A characteristic polynomial for the spin-1/2 XXZ model on an open chain of four sites

The bonds ⟨ij⟩ are 1–2, 2–3, 3–4. H = Σ J [SᵢˣSⱼˣ + SᵢʸSⱼʸ + Δ SᵢᶻSⱼᶻ], in the sector whose total Sᶻ is N below its maximum. Enclose the lowest eigenvalue E₀ for
  (a) N = 2; J = 4; Δ = 3
  (b) N = 2; J = 4; Δ = 4
  (c) N = 2; J = 8 on 2–3 and 4 elsewhere; Δ = 1
  (d) N = 2; J = 4; Δ = −2

Bounds are rounded outwards (lower ones down, upper ones up). Percentages come from the rounded numbers as printed.

(a) Turn sites 1 and 3 by π about z, which reverses the sign of the transverse terms (Marshall). No off-diagonal element is positive, so by Perron–Frobenius some ground state is nonnegative and has every symmetry. Up to the site permutation (1 4)(2 3), and flipping all spins, the amplitudes (with their weights) are ψ₁ on ↓↓↑↑ (2), ψ₂ on ↓↑↓↑ (2), ψ₃ on ↓↑↑↓ (2). The weight w counts the configurations that share an amplitude. H is symmetric for the squared norm Σ wψ², and ⟨H⟩ = Σ wψ(Hψ)/Σ wψ². On the amplitudes, H acts as
  (Hψ)₁ = 3ψ₁ − 2ψ₂
  (Hψ)₂ = −2ψ₁ − 9ψ₂ − 4ψ₃
  (Hψ)₃ = −4ψ₂ − 3ψ₃
The sums of the principal minors, size by size, are 3 − 9 − 3 = −9; −31 − 9 + 11 = −29; 45. So q(x) = det(x − H) = x³ + 9x² − 29x − 45.

Expand about a whole number just below the spectrum: q(−12 + u) = u³ − 27u² + 187u − 129. The roots u are real because H is Hermitian, and positive because the signs alternate. With cₖ the coefficient of uᵏ, Σ 1/u = −c₁/c₀ and Σ 1/u² = (c₁² − 2c₀c₂)/c₀², and each sum exceeds the term of the lowest root. Σ 1/u = 187/129 gives E₀ ≥ −11.3102 (Newton's step), and Σ 1/u² = (187² − 2·129·27)/129² gives E₀ ≥ −12 + 129/√28003 ≥ −11.2292. The quotient of the sums is a weighted mean of the roots, so E₀ ≤ −12 + 187·129/28003 ≤ −11.1385. The trial state ψ = (1, 8, 4) has Hψ = (−13, −90, −44) and ⟨H⟩ = (−26 − 1440 − 352)/(2 + 128 + 32) = −101/9 ≤ −11.2222.

Hence −11.2292 ≤ E₀ ≤ −11.2222, a gap of 0.32% of the trial energy's depth below the best unsymmetrized configuration (at −9). Numerically (uncertified) E₀ ≈ −11.22618, so the upper bound has 57% of the slack.

(b) Now
  (Hψ)₁ = 4ψ₁ − 2ψ₂
  (Hψ)₂ = −2ψ₁ − 12ψ₂ − 4ψ₃
  (Hψ)₃ = −4ψ₂ − 4ψ₃
The minors add to 4 − 12 − 4 = −12; −52 − 16 + 32 = −36; 144. So q(x) = x³ + 12x² − 36x − 144.

Now q(−14 + u) = u³ − 30u² + 216u − 32. Σ 1/u = 27/4 gives E₀ ≥ −13.8519, and Σ 1/u² = (216² − 2·32·30)/32² gives E₀ ≥ −14 + 32/√44736 ≥ −13.8488. Their quotient gives E₀ ≤ −14 + 216·32/44736 ≤ −13.8454. The trial state ψ = (1, 10, 4) has Hψ = (−16, −138, −56) and ⟨H⟩ = (−32 − 2760 − 448)/(2 + 200 + 32) = −180/13 ≤ −13.8461.

Hence −13.8488 ≤ E₀ ≤ −13.8461, a gap of 0.15% of the trial energy's depth below the best unsymmetrized configuration (at −12). Numerically E₀ ≈ −13.84869, so the upper bound has 96% of the slack.

(c) Now
  (Hψ)₁ = −4ψ₂
  (Hψ)₂ = −4ψ₁ − 4ψ₂ − 4ψ₃
  (Hψ)₃ = −4ψ₂
The minors add to −4; −16 − 16 = −32; 0. So q(x) = x³ + 4x² − 32x = x(x − 4)(x + 8). The lowest root is E₀ = −8.

(d) Now
  (Hψ)₁ = −2ψ₁ − 2ψ₂
  (Hψ)₂ = −2ψ₁ + 6ψ₂ − 4ψ₃
  (Hψ)₃ = −4ψ₂ + 2ψ₃
The minors add to −2 + 6 + 2 = 6; −16 − 4 − 4 = −24; 0. So q(x) = x³ − 6x² − 24x = x(x² − 6x − 24). The lowest root is E₀ = 3 − √33 ≈ −2.7446.